A moment hierarchy for spins 5/2 on a ring of 8 with third-neighbour bonds

All 8 sites have spin s = 5/2. H = Σ J Sᵢ·Sⱼ over 16 bonds:
J = 2 on 1–2, 1–8, 2–3, 3–4, 4–5, 5–6, 6–7, 7–8
J = 1 on 1–4, 1–6, 2–5, 2–7, 3–6, 3–8, 4–7, 5–8
It has 1,679,616 states and 16 site symmetries. Enclose its ground-state energy E₀.

Bounds are rounded outwards (lower ones down, upper ones up). Gaps and percentages come from the printed bounds.

Luttinger–Tisza. The matrix J has det(x − J) = x²(x + 6)(x − 6)(x² − 2)². Its lowest eigenvalue is −6, so J + μ ⪰ 0 for μ = 6. Then H + ½Σ μSᵢ² is a sum of squares, and E₀ ≥ −½Σ μ s(s+1) = −½(8×6×8.75) ≥ −210.00. With s² instead, unentangled states have ⟨H⟩ ≥ −150.00.

Or split H into solvable pieces and their symmetry images, and add up the minima. S(A) sums the spins on the sites A:
  0.5 S(1,3)·S(2,4,8) ≥ −0.5×5×(15/2 + 1) = −21.25 [8 images]
Pairs in several pieces get their full J: 4×0.5 = 2 on 1–2; 2×0.5 = 1 on 1–4 (and pairs equivalent by symmetry). So E₀ ≥ −8×21.25 = −170. Luttinger–Tisza's optimum would make 0.5 S(1,3)·S(2,4,8) ≈ −26.2, below its minimum.

From above, couple spins of sizes a and b to c (a ⊗ b → c), step by step. In a coupled state Sᵢ acts as gᵢS(A) (projection theorem), with g = 1 at first. Joining A to B adds the energy K times the product S(A)·S(B), where K = Σ J gᵢgⱼ over the bonds between them:
  Align S(1,3,5,7) to 10: g = 1/4.
  Align S(2,4,6,8) to 10: g = 1/4.
  S(1,3,5,7) with S(2,4,6,8), 10 ⊗ 10 → 0: product (0 − 110 − 110)/2 = −110, K = 8×2×(1/4)×(1/4) + 8×1×(1/4)×(1/4) = 1.5, energy −165.
So E₀ ≤ −165, with S = 0.

Matrix-product states of spin 0 keeping 10, 30 and 97 multiplets (0.9 s) certify E₀ ≤ −165.88, −165.9317 and −165.9317. From below, minimize ⟨H⟩ over moments that obey ⟨O†O⟩ ≥ 0 for O in a growing span of operators, and two commutator conditions that any ground state meets. Quadratics are Sᵢ·Sⱼ, Sᵢ×Sⱼ and the symmetric traceless tensors SᵢᵃSⱼᵇ (also with i = j). Gaps are relative to the best trial energy, −165.9317:
  the identity and the 8 spins, which is Luttinger–Tisza with the best μ (4 moments, <0.1 s): E₀ ≥ −210.00, gap 27%
  + quadratics on the 16 bonds (32 moments, <0.1 s): E₀ ≥ −166.05, gap 0.071%
  + quadratics on all 28 pairs (42 moments, <0.1 s): E₀ ≥ −165.975, gap 0.026%
  + ⟨[H, Sᵢ·Sⱼ×Sₖ]⟩ = 0 (42 moments, <0.1 s): no gain at this precision
  + ⟨[O†, [H, O]]⟩ ≥ 0 (42 moments, 0.2 s): E₀ ≥ −165.948, gap 0.0098%
  + Sᵢ(Sⱼ·Sₖ) and Sᵢ·Sⱼ×Sₖ on connected sites (280 moments, 0.9 s): E₀ ≥ −165.9319, gap <0.001%
So −20.74149 ≤ E₀/8 ≤ −20.74146. Entanglement gains at least −150 + 165.9317 = 15.9317, and the enclosure's width, 0.0002, is 0.0013% of that.

The quadratics gain 44.025 in reaching −165.975. That bound falls to −169.08 (7% of the gain lost) without Sᵢ·Sⱼ, falls to −196.68 (70% of the gain lost) without Sᵢ×Sⱼ and barely changes without the tensors.

Uncertified mean ⟨Sᵢ·Sⱼ⟩ in the last relaxation (trial state in brackets):
  distance 1: −7.07 (−7.07) on 8 pairs like 1–2, −6.60 (−6.60) on 8 pairs like 1–4
  distance 2: 6.21 (6.21) on 8 pairs like 1–3, 6.17 (6.17) on 4 pairs like 1–5
The pieces' gap of 2.5% arises as the trial state's unrounded correlations give 0.5 S(1,3)·S(2,4,8) ≈ −20.74 against −21.25.

With ⟨H⟩ at most the trial energy, quadratics and commutators certify that in any ground state ⟨Sᵢ·Sⱼ⟩, averaged over the 8 pairs like 1–4, is in [−6.61, −6.59], below the unentangled limit −6.25. Likewise S(S+1) ≤ 0.1, so the total spin is 0. As no loop is frustrated, Lieb–Mattis agrees.